Building a superpotential for a Coulomb-plus-two-thirds-power potential for bottomonium, one function at a time

In the continuum in three dimensions, H = −0.2∇² + V(r), in GeV and GeV⁻¹, for two quarks of mass 5, with V(r) = −0.4/r + 0.4r^(2/3). Bound the lowest level E with ℓ = 0 and with ℓ = 1 by factorizing H. Errors are relative to the kinetic energy.

Bounds are rounded outwards (lower ones down, upper ones up). Errors come from the printed numbers, unless stated otherwise.

For ℓ = 0 and any φ(r), let A = d/dr − 1/r + φ. On reduced radial functions H = 0.2A†A + L, where L = V + 0.2(φ′ + 2φ/r − φ²), so E ≥ inf L (Barta), as A†A ≥ 0. If the solution of Au = 0 has a finite norm and energy, it gives the upper bound ⟨L⟩. Maximizing inf L is a convex problem. Of 28 candidate terms, each step adds the one that does best and can be rounded and proved in interval arithmetic, with near ties going to the shorter formula. A few of the others, picked by rank, are compared with it, using unrounded and uncertified optima. The tables give each step's bounds, L at a few radii, and the time to round and prove the lower bound. Errors are measured from the middle of the node count's interval.

1. Alone, a constant leaves an error of 19%. Using 1/(5 + r) instead would make it 1.6 times as large, and using e^(−0.2r) instead would make it 1.7 times as large. With φ = 1.4, L = 0.16/r − 0.392 + 0.4r^(2/3) ≥ 0.151, tightest at r ≈ 0.74. Here u = r exp(−1.4r).
2. Adding r e^(−0.2r) removes 97% of the error. That gain would be 99.6% as large with 1/(5 + r), 86% with r/√(25 + r²) and under 1% with 1/r. With φ = 1.03 + 0.5114r e^(−0.2r), L = 0.012/r − 0.21218 + 0.4r^(2/3) + 0.30684e^(−0.2r) − 0.2311528r e^(−0.2r) − 0.052305992r²e^(−0.4r) ≥ 0.2257, tightest at r ≈ 0.39 and 1.4. Here u = r exp(−1.03r + 12.785e^(−0.2r) + 2.557r e^(−0.2r)).
3. Adding r/(0.25 + r²) removes 43% of the error. That gain would be 81% as large with e^(−5r), 45% with r e^(−25r²) and under 1% with 1/r. With φ = 1.008 + 0.52r e^(−0.2r) + 0.015r/(0.25 + r²), L = 0.0032/r − 0.2032128 + 0.4r^(2/3) + 0.312e^(−0.2r) − 0.230464r e^(−0.2r) − 0.05408r²e^(−0.4r) + 0.009/(0.25 + r²) − 0.006048r/(0.25 + r²) − 0.00312r²e^(−0.2r)/(0.25 + r²) − 0.006045r²/(0.25 + r²)² ≥ 0.2266, tightest at r ≈ 0.18, 0.46 and 1.3.
4. Adding 1/(5 + r) removes 45% of the error. That gain would be 71% as large with e^(−0.2r). With φ = 2.4 + 0.238r e^(−0.2r) + 0.02r/(0.25 + r²) − 6.974/(5 + r), φ′ = 0.0476(5 − r)e^(−0.2r) − 0.08(1 + 2r)(2r − 1)/(1 + 4r²)² + 6.974/(5 + r)² and L ≥ 0.22713, tightest at r ≈ 0.58 and 1.6.
5. Adding 1/(0.5 + r) removes 94% of the error. That gain would be 97% as large with e^(−2r). With φ = 4.17 − 0.1707r e^(−0.2r) − 0.0034r/(0.25 + r²) − 15.2171/(5 + r) − 0.063119/(0.5 + r), φ′ = 0.03414(r − 5)e^(−0.2r) + 0.0136(1 + 2r)(2r − 1)/(1 + 4r²)² + 15.2171/(5 + r)² + 0.252476/(1 + 2r)² and L ≥ 0.227745, tightest at r ≈ 0.55 and 1.4.

A validated node count gives 0.227786601 < E < 0.227786602, with a kinetic energy near 0.414.
step | lower | error | upper | error | L(0.1) | L(0.48) | L(0.91) | L(1.5) | L(3) | time
1 | 0.151 | 19% | 0.2360 | 2.0% | 1.294 | 0.187 | 0.159 | 0.239 | 0.493 | 7 ms
2 | 0.2257 | 0.50% | 0.227820 | 0.0081% | 0.2716 | 0.2260 | 0.2270 | 0.2258 | 0.2699 | 30 ms
3 | 0.2266 | 0.29% | 0.227826 | 0.0095% | 0.2290 | 0.2266 | 0.2270 | 0.2270 | 0.2718 | 50 ms
4 | 0.22713 | 0.16% | 0.2277912 | 0.0011% | 0.22777 | 0.22731 | 0.22770 | 0.22724 | 0.2451 | 80 ms
5 | 0.227745 | 0.010% | 0.2277866061 | 1.1×10⁻⁶% | 0.22911 | 0.227751 | 0.227749 | 0.227746 | 0.227864 | 0.2 s

Refitting without one term multiplies the final unrounded error by 33 (a constant), 6.2 (r e^(−0.2r)), 2.9 (r/(0.25 + r²)), 25 (1/(5 + r)) and 16 (1/(0.5 + r)). At step 4 the dual optimum (uncertified), the lowest-energy distribution that these terms can't rule out, puts probabilities 0.0167, 0.5797 and 0.4036 at r ≈ 0.104, 0.570 and 1.63. Its ⟨r⟩ ≈ 0.990 and ⟨V⟩ ≈ −0.186 compare with the true 0.989 and −0.186.

For ℓ = 1, L = V + 0.2(φ′ + 4φ/r − φ²).

1. Alone, a constant leaves an error of 19%. Using 1/(5 + r) instead would make it 1.6 times as large, and using e^(−0.2r) instead would make it 1.8 times as large. With φ = 1.2, L = 0.56/r − 0.288 + 0.4r^(2/3) ≥ 0.609, tightest at r ≈ 1.6. Here u = r² exp(−1.2r).
2. Adding 1/(5 + r) removes 99% of the error. That gain would be 98% as large with e^(−0.2r). With φ = 3.24 − 13.502/(5 + r), L = 2.192/r − 2.09952 + 0.4r^(2/3) − 10.8016/(r(5 + r)) + 17.498592/(5 + r) − 33.7604008/(5 + r)² ≥ 0.67065, tightest at r ≈ 0.82 and 2.2. Here u = r² (5 + r)^(13.502) exp(−3.24r).
3. Adding r/(25 + r²) removes 83% of the error. That gain would be 89% as large with r e^(−0.04r²). With φ = 3.88 − 16.7685/(5 + r) − 2.4795r/(25 + r²), L = 2.704/r − 3.01088 + 0.4r^(2/3) − 13.4148/(r(5 + r)) + 26.024712/(5 + r) − 2.4795/(25 + r²) + 3.848184r/(25 + r²) − 52.88281845/(5 + r)² − 16.6309983r/((5 + r)(25 + r²)) − 0.23778405r²/(25 + r²)² ≥ 0.67136, tightest at r ≈ 0.76, 2.0 and 4.8.

A validated node count gives 0.671501932 < E < 0.671501933, with a kinetic energy near 0.325.
step | lower | error | upper | error | L(0.5) | L(1.2) | L(1.8) | L(2.6) | L(4) | time
1 | 0.609 | 19% | 0.687 | 4.8% | 1.084 | 0.630 | 0.615 | 0.684 | 0.860 | 6 ms
2 | 0.67065 | 0.26% | 0.671514 | 0.0037% | 0.67413 | 0.67111 | 0.67087 | 0.67119 | 0.6839 | 20 ms
3 | 0.67136 | 0.044% | 0.671501991 | 0.000018% | 0.67260 | 0.67154 | 0.67138 | 0.67152 | 0.67160 | 50 ms

At step 3 the dual optimum (uncertified), the lowest-energy distribution that these terms can't rule out, puts probabilities 0.170, 0.806 and 0.024 at r ≈ 0.752, 2.02 and 4.73. Its ⟨r⟩ ≈ 1.87 and ⟨V⟩ ≈ 0.346 compare with the true 1.87 and 0.346.

These factorizations alone put the excitation energy between 0.44357 and 0.44376.